The dipole moment μ_z of F₂CH⁺ from energy bounds alone

F₂CH⁺ is planar (yz), with C–H in that order along the twofold axis z. It has C–F = 1.23 Å, C–H = 1.11 Å and ∠FCH = 121°. Ĥ is the Coulomb Hamiltonian of 10 electrons (14 more are frozen) in 9 orbitals: 3b₂² 1b₁² 4b₂² 1a₂² 6a₁² of Hartree–Fock (RHF) in cc-pVDZ, and the span of their 4 most occupied MP2 natural virtuals. Its rounded integrals define a finite-basis problem, not the continuum one. Energies are in mEh, with totals counted from E(RHF) = −236.972 Eh. The Fock levels are 3b₂ −1186 (83% on F), 1b₁ −1120 (77% on F), 4b₂ −1024 (100% on F), 1a₂ −1020 (100% on F), 6a₁ −974 (59% on F), 2b₁ 94 (75% on C), 7a₁ 509 (58% on C), 5b₂ 529 (64% on C) and 8a₁ 865. Percentages are uncertified weights of orbitals on sets of like atoms and, below, of vectors in excitations i → a of the RHF determinant (only the largest are listed).

ψ is the lowest of 1374 ¹A₁ states (in C₂v), and A is the dipole moment μ_z, Σqz over all charges q, about the centre of nuclear charge (in D). Operators are projected on these states. Enclose ⟨A⟩ in ψ from the concavity of the lowest energy of Ĥ + λA, using a sharp floor under the second level and these trial states, found anew at each λ in fixed orbitals: Ritz vectors in the Hartree–Fock determinant's Krylov spaces. Bounds are rounded outwards. Widths are taken from the printed bounds; other table entries, intermediate steps and diagnostics use unrounded values.

As exceptions, the worked example's bounds on ⟨A⟩, its δ, each λ* and ratios quoted in the text come from the printed numbers. The Ritz bound U is rounded up, and Temple's L down.

Shell by shell, RHF gives −0.054 (frozen electrons) + 2×0.952 (3b₂) + 2×0.566 (1b₁) + 2×0.859 (4b₂) + 2×0.952 (1a₂) − 2×1.775 (6a₁) ≈ 3.1. A's spectrum lies between A₋ = −7.2 and A₊ = 10.6. With ψ as a trial state, the lowest ¹A₁ level of Ĥ + λ(A − 3.1) obeys E₀(λ) ≤ E₀(0) + λ(⟨A⟩ − 3.1). So ⟨A⟩ is enclosed by a Ritz bound U ≥ E₀(0) and Temple's L = E − σ²/(β − E) ≤ E₀(±λ), where E and σ are a trial state's mean energy and spread. β is the second level (at λ = 0, 82% 1b₁ → 2b₁) rounded down, and is proved by an untimed Cholesky factorization after lifting the lowest state. λ is in mEh per D.

Krylov 4 (4 functions) has U = −87.37. At λ = 20, L = −91.462 − 56.563²/(719 + 91.462) ≈ −95.41, so ⟨A⟩ ≥ 3.1 + (−95.41 + 87.37)/20 ≈ 2.69. At λ = −20, L = −85.720 − 43.543²/(759 + 85.720) ≈ −87.97, so ⟨A⟩ ≤ 3.1 + (−87.37 + 87.97)/20 ≈ 3.13.
λ | E | σ | β | L | ⟨A⟩
−100 | −102.30 | 57.0 | 712 | −106.30 | ≤ 3.29
−50 | −87.64 | 42.7 | 777 | −89.75 | ≤ 3.15
−20 | −85.72 | 43.5 | 759 | −87.97 | ≤ 3.13
−10 | −86.25 | 45.8 | 750 | −88.77 | ≤ 3.24
−5 | −86.74 | 47.3 | 746 | −89.43 | ≤ 3.52
0 | −87.38 | 48.9 | 741 | −90.27 | –
5 | −88.17 | 50.7 | 736 | −91.29 | ≥ 2.31
10 | −89.11 | 52.6 | 730 | −92.49 | ≥ 2.58
20 | −91.46 | 56.6 | 719 | −95.41 | ≥ 2.69
50 | −102.30 | 68.8 | 682 | −108.34 | ≥ 2.68
100 | −133.37 | 87.1 | 607 | −143.62 | ≥ 2.53

Summed over excited states, the uncertified curvature −E₀″(0) is χ = 2×0.623²/830 (82% 1b₁ → 2b₁) + 2×0.377²/1020 (89% 6a₁ → 7a₁) + 2×0.607²/1340 (44% 3b₂ → 5b₂) + 2×1.71²/1531 (69% 6a₁ → 8a₁) + … ≈ 0.00625. If the uncertainty δ = U − L(0) = 2.90 and χ stayed constant, ±λ would give a width of 2δ/λ + χλ, which is least, 0.38, at λ* = √(5.80/0.00625) ≈ 30. Of the actual 0.44, rounding aside, about 48% comes from the errors of L, 29% from curvature and the rest from the error of U. Upper bounds E cannot replace L: doing so at λ = ±2 would claim [2.9510, 2.9632], and miss the true 2.9448.

For each trial space, trying round λ in a range set by λ*, the excitation gap and A's spread, and with the width in units of 0.110, the distance from RHF's 3.055 to the uncertified true 2.945:
trial | dimension | ms each | δ | λ* | best λ tried | lower | upper | width
RHF | 1 | <0.1 | 320 | 320 | ±100 | −1.8 | 7.3 | 83
Krylov 2 | 2 | 2 | 29 | 96 | ±100 | 2.1 | 3.7 | 15
Krylov 4 | 4 | 3 | 2.9 | 30 | ±20 | 2.69 | 3.13 | 4.0
Krylov 6 | 6 | 4 | 0.59 | 14 | ±10 | 2.84 | 3.03 | 1.7
Krylov 8 | 8 | 6 | 0.036 | 3.4 | ±5 | 2.921 | 2.968 | 0.43
Krylov 12 | 12 | 8 | 0.00038 | 0.35 | ±0.5 | 2.9425 | 2.9472 | 0.043

From Krylov 4 to Krylov 12, δ shrinks 7600-fold and the width 94-fold. The RHF value, 3.05514, is first excluded by Krylov 6, and Krylov 12 proves that correlation in this space lowers ⟨A⟩ by 0.1079 to 0.1127 D. ⟨A⟩ is positive, as Krylov 2 is the first to prove. Of the uncertified shift, −0.110, changes of occupation (chiefly 3b₂ −0.015, 1a₂ −0.019, 2b₁ +0.032, 7a₁ +0.013 and 5b₂ +0.015) supply −0.049. The other −0.061 is off-diagonal, A_pq times the density matrix, with its largest terms from 1b₁–2b₁ (2×0.899×(−0.0589) ≈ −0.11) and 3b₂–5b₂ (2×1.04×0.0112 ≈ 0.023).

Varying C–F, with new orbitals but λ kept near its best value above, Krylov 12 gives:
C–F | RHF value | β − U | δ | λ | lower | upper
1.10 Å | 2.34 | 958 | 0.00011 | ±0.2 | 2.2489 | 2.2515
1.23 Å | 3.06 | 829 | 0.00038 | ±0.5 | 2.9425 | 2.9472
1.40 Å | 3.87 | 674 | 0.0019 | ±0.5 | 3.743 | 3.755
1.70 Å | 4.71 | 349 | 0.040 | ±2 | 4.636 | 4.711

So ⟨A⟩ rises at each step from 1.10 Å to 1.70 Å.